Gap at charge neutrality of a Dirac cone in a hexagonal superlattice with plane group p31m

In the infinite plane, H = σ·p + U + mσz with p = −i∇ and

U = −0.1 C₁ + 0.1 C₂ − 0.1 C₃
m = 0.5
C₁ = cos x + cos y + cos(x − y)
C₂ = cos(2x − y) + cos(x − 2y) + cos(x + y)
C₃ = sin(2x − y) − sin(x − 2y) − sin(x + y)

The coordinates are the phases of the reciprocal basis vectors b₁ and b₂, the second anticlockwise of the first, and energies are in units of ħ|b₁| times the cone's velocity. Reciprocal vectors G = (h, j) have integer entries, and |G|² = h² + hj + j². Number the bands in order as …, −1, 1, …, continuing from the bare cones. Bound Δ = min E₁(k) − max E₋₁(k).

Bounds, including those on ‖W‖ and |k| below, are rounded outwards (lower ones down, upper ones up). Percentages and bounds on Δ come from the printed numbers.

Subdivision bounds the two entries of W = U + mσz: 0.06 ≤ 0.5 − 0.1 C₁ + 0.1 C₂ − 0.1 C₃ ≤ 0.96 and −0.94 ≤ −0.5 − 0.1 C₁ + 0.1 C₂ − 0.1 C₃ ≤ −0.04. So ‖W‖ ≤ 0.96.

H has no lowest level, so a truncated matrix A gives no bound by itself. In the window |E| < 0.8, and for |k| ≤ 0.578, an omitted wave keeps a margin d = |G| − 0.578 − 0.96 − 0.8. If every d is positive, the omitted block of H − E has an inverse between ±1/d, even while W is being switched on. So by the Schur complement, with N states kept, bands −1 and 1 lie between levels N/2 and N/2 + 1 of A − R and the same levels of A + R, where R = Σ W|p⟩⟨p|W/d over the omitted states. A bound counts only if it falls inside the window. Where a coarse search puts the edges:

states | least d | E₋₁ at Γ, in A | certified | E₁ at Γ, in A | certified
14 | (√3 − 0.578) − 1.76 ≈ −0.61 | −0.4868 | no bound | 0.4840 | no bound
38 | (√7 − 0.578) − 1.76 ≈ 0.31 | −0.4755 | [−0.4777, −0.4731] | 0.4759 | [0.4735, 0.4780]
86 | (√13 − 0.578) − 1.76 ≈ 1.27 | −0.47519 | [−0.47520, −0.47518] | 0.47554 | [0.47553, 0.47555]

In A, E₋₁ is too low with 14 or 38 states, and E₁ is too high with 14 or 38 states. The lattice's symmetries, with the spin turned to match and time reversed for each reflection, leave 1/6 of the zone, a quadrilateral with corners Γ = (0, 0), M = (1/2, 0), M′ = (0, 1/2) and K = (1/3, 1/3).

k | bare cones | E₋₁ | E₁
Γ | 0, 0 | [−0.476, −0.475] | [0.475, 0.476]
M | −0.50, 0.50 | [−0.647, −0.646] | [0.643, 0.645]
K | −0.58, 0.58 | [−0.689, −0.688] | [0.675, 0.676]

A is affine in k. On a triangle, the top Ritz value of A + R in the centre's states up to band −1 is convex, and so greatest at a corner. Six triangles give E₋₁ ≤ −0.447:

corners | top Ritz value there
Γ, (0, 1/4), (1/6, 1/6) | −0.447, −0.523, −0.536
Γ, (1/4, 0), (1/6, 1/6) | −0.447, −0.523, −0.536
(0, 1/4), M′, (1/6, 1/6) | −0.525, −0.633, −0.536
(1/6, 1/6), M′, K | −0.534, −0.629, −0.674
(1/6, 1/6), M, K | −0.534, −0.629, −0.674
(1/4, 0), M, (1/6, 1/6) | −0.525, −0.633, −0.536

For E₁, add to A − R a large multiple of the projector on the centre's states up to band −1. By its rank, the least eigenvalue is still at most the level that bounds E₁. That is concave, and so least at a corner. Six triangles give E₁ ≥ 0.447:

corners | least eigenvalue there
Γ, (0, 1/4), (1/6, 1/6) | 0.447, 0.524, 0.536
Γ, (1/4, 0), (1/6, 1/6) | 0.447, 0.524, 0.536
(0, 1/4), M′, (1/6, 1/6) | 0.526, 0.631, 0.536
(1/6, 1/6), M′, K | 0.534, 0.627, 0.661
(1/6, 1/6), M, K | 0.534, 0.627, 0.661
(1/4, 0), M, (1/6, 1/6) | 0.526, 0.631, 0.536

Conversely, E₋₁ ≥ −0.47520 at Γ and E₁ ≤ 0.47555 there too, so Δ ≤ 0.95075. The slack is the distance to that, as a share of its size. Now bisect the worst cell repeatedly, each half keeping its parent's bound if that is better.

triangles | max E₋₁ ≤ | min E₁ ≥ | Δ ≥ | slack | time
6 + 6 | −0.447 | 0.447 | 0.894 | 6.0% | 0.2 s
24 + 24 | −0.47512 | 0.47547 | 0.95059 | 0.017% | 0.9 s

So 0.95059 ≤ Δ ≤ 0.95075. Discarding the cells whose bounds rule them out puts the maximum within 0.016 of Γ and the minimum within 0.016 of Γ, up to symmetry.